Casimir bounds for spins 1/2 on a triangle between two hexagons

All 15 sites have spin s = 1/2. H = Σ J Sᵢ·Sⱼ over 24 bonds:
J = 2 on 1–3, 1–5, 1–6, 2–3, 2–13, 3–5, 4–5, 4–14, 6–15, 7–9, 7–11, 7–12, 8–9, 8–13, 9–11, 10–11, 10–14, 12–15
J = 1 on 1–2, 3–4, 5–6, 7–8, 9–10, 11–12
Bound E₀, the lowest of its 32,768 energies, by splitting H into solvable pieces.

Bounds are rounded outwards (lower ones down, upper ones up). Gaps, the slack and its shares come from the printed numbers.

If H is a sum of pieces, E₀ is at least the sum of their lowest eigenvalues. S(A) sums the spins on the sites A, so S(A)² = Σ s(s+1) + 2Σ Sᵢ·Sⱼ. Two such spins of sizes a and b, coupled to c (written a ⊗ b → c), have S(A)·S(B) = [c(c+1) − a(a+1) − b(b+1)]/2. Images are under the 6 symmetries generated by (1 3 5)(2 4 6)(7 9 11)(8 10 12)(13 14 15) and (1 7)(2 8)(3 9)(4 10)(5 11)(6 12).

Minimizing each bond, E₀ ≥ −6×(1/2)×(1/2 + 1) − 18×2×(1/2)×(1/2 + 1) = −31.5. That would need S₁·S(2,3,5,6) = −4×0.75 = −3, below its minimum −1.5.

A star is a site with some of its neighbours. A linear program shares the couplings among stars:
  S₁·S(2,3,5,6) ≥ −(1/2)×(2 + 1) = −1.5 [6 images]
  S₂·S(3,13) ≥ −(1/2)×(1 + 1) = −1; likewise S₄·S(5,14), S₆·S(1,15), S₈·S(9,13), S₁₀·S(11,14) and S₁₂·S(7,15)
  S₁₃·S(2,8) ≥ −(1/2)×(1 + 1) = −1; likewise S₁₄·S(4,10) and S₁₅·S(6,12)
Pairs in several pieces get their full J: 2×1 = 2 on 1–3, 1–6, 2–13 (and pairs equivalent by symmetry). So E₀ ≥ −6×1.5 − 6×1 − 3×1 = −18. No weights do better: ⟨Sᵢ·Sⱼ⟩ = −0.25 on 1–2, 3–4, 5–6, 7–8, 9–10, 11–12; −0.375 on 1–3, 1–5, 3–5, 7–9, 7–11, 9–11; −0.5 on 1–6, 2–3, 2–13, 4–5, 4–14, 6–15, 7–12, 8–9, 8–13, 10–11, 10–14, 12–15 obeys all such inequalities at this energy. But it makes S(1,2,3)² = 2.25 + 2×(−0.25 − 0.375 − 0.5) = 0, below its minimum 0.75.

Adding triangles:
  0.5 S(1,2,3)² ≥ 0.5×(1/2)×(3/2) = 0.375; likewise S(1,5,6)², S(3,4,5)², S(7,8,9)², S(7,11,12)² and S(9,10,11)²
  0.5 S(1,3,5)² ≥ 0.5×(1/2)×(3/2) = 0.375; likewise S(7,9,11)²
  S₂·S(3,13) ≥ −(1/2)×(1 + 1) = −1; likewise S₄·S(5,14), S₆·S(1,15), S₈·S(9,13), S₁₀·S(11,14) and S₁₂·S(7,15)
  S₁₃·S(2,8) ≥ −(1/2)×(1 + 1) = −1; likewise S₁₄·S(4,10) and S₁₅·S(6,12)
Pairs in several pieces get their full J: 2×1 = 2 on 1–3, 1–6, 2–13 (and pairs equivalent by symmetry). Subtract the squares' s(s+1) terms, 12×0.75 = 9. So E₀ ≥ 6×0.375 + 2×0.375 − 6×1 − 3×1 − 9 = −15. Bicliques such as S(1,3)·S(2,5) gain nothing.

Any state's mean energy bounds E₀ from above. A collinear state with 3, 4, 6, 9, 10, 12, 13 down frustrates 1–2, 1–5, 3–4, 7–8, 7–11, 9–10 and gives −16×0.5 − 2×0.25 + 4×0.25 + 2×0.5 = −6.5. In a coupled state Sᵢ acts as gᵢS(A) (projection theorem), with g = 1 at first. Joining A to B adds the energy K times the product S(A)·S(B), where K = Σ J gᵢgⱼ over the bonds between them:
  Align S(1,15) to 1: g = 1/2.
  Align S(2,5) to 1: g = 1/2.
  Align S(4,10) to 1: g = 1/2.
  S(2,5) with S₃, 1 ⊗ 1/2 → 1/2: product (0.75 − 2 − 0.75)/2 = −1, K = 2×2×(1/2) = 2, energy −2; g scales by (2 − 1)/0.75 = 4/3 and −1/3.
  S(2,3,5) with S₈, 1/2 ⊗ 1/2 → 1: product (2 − 0.75 − 0.75)/2 = 0.25, K = 0, energy 0; g scales by 1/2 and 1/2.
  S(1,15) with S₆, 1 ⊗ 1/2 → 1/2: product (0.75 − 2 − 0.75)/2 = −1, K = 2×2×(1/2) = 2, energy −2; g scales by (2 − 1)/0.75 = 4/3 and −1/3.
  S(4,10) with S₁₄, 1 ⊗ 1/2 → 1/2: product (0.75 − 2 − 0.75)/2 = −1, K = 2×2×(1/2) = 2, energy −2; g scales by (2 − 1)/0.75 = 4/3 and −1/3.
  S(1,6,15) with S₇, 1/2 ⊗ 1/2 → 1: product (2 − 0.75 − 0.75)/2 = 0.25, K = 0, energy 0; g scales by 1/2 and 1/2.
  S(1,6,7,15) with S₁₂, 1 ⊗ 1/2 → 1/2: product (0.75 − 2 − 0.75)/2 = −1, K = 2×(1/2) + 2×(1/3) = 5/3, energy −5/3.
  S(2,3,5,8) with S₁₃, 1 ⊗ 1/2 → 1/2: product (0.75 − 2 − 0.75)/2 = −1, K = 2×(1/3) + 2×(1/2) = 5/3, energy −5/3; g scales by (2 − 1)/0.75 = 4/3 and −1/3.
  S(4,10,14) with S₉, 1/2 ⊗ 1/2 → 1: product (2 − 0.75 − 0.75)/2 = 0.25, K = 1×(2/3) = 2/3, energy 1/6; g scales by 1/2 and 1/2.
  S(4,9,10,14) with S₁₁, 1 ⊗ 1/2 → 1/2: product (0.75 − 2 − 0.75)/2 = −1, K = 2×(1/2) + 2×(1/3) = 5/3, energy −5/3; g scales by (2 − 1)/0.75 = 4/3 and −1/3.
  S(2,3,5,8,13) with S(4,9,10,11,14), 1/2 ⊗ 1/2 → 0: product (0 − 0.75 − 0.75)/2 = −0.75, K = 1×(−2/9)×(4/9) + 2×(4/9)×(4/9) + 2×(2/3)×(2/3) = 32/27, energy −8/9.
So E₀ ≤ −3×2 − 3×5/3 + 1/6 − 8/9 = −211/18, with S = 1/2 carried by S(1,6,7,12,15).

method | certified E₀ | relative gap to −12.902
24 bonds | ≥ −31.500 | 144%
+ 93 stars | ≥ −18.000 | 40%
+ 8 triangles | ≥ −15.000 | 16%
+ 6 bicliques | ≥ −15.000 | 16%
+ mixtures of S(A)², S(B)², S(A)·S(B) on pairs, ≤ 6 connected sites, stars or bicliques (<0.1 s) | ≥ −15.000 | 16%
SDP, ⟨O†O⟩ ≥ 0 for O linear in the spins (19 moments, <0.1 s) | ≥ −21.295 | 65%
SDP, O quadratic (712 moments, 2 s) | ≥ −13.340 | 3.4%
collinear | ≤ −6.500 | 50%
coupled | ≤ −11.722 | 9.1%
matrix-product state (70 multiplets kept, S = 1/2, 0.9 s) | ≤ −12.902 | 0

Uncertified ⟨Sᵢ·Sⱼ⟩, averaged over images, in the matrix-product state (coupled state in brackets): 0.020 (0.040) on 1–2, −0.197 (−0.167) on 1–3, −0.452 (−0.386) on 1–6, −0.437 (−0.444) on 2–13. The last split's slack, −12.902 + 15 = 2.098, divides among its pieces by how far their means in that state (from unrounded correlations) exceed their minima:
piece | mean | minimum | share with images
0.5 S(1,2,3)² | 0.497 | 0.375 | 35%
S₂·S(3,13) | −0.889 | −1 | 32%
S₁₃·S(2,8) | −0.874 | −1 | 18%
0.5 S(1,3,5)² | 0.535 | 0.375 | 15%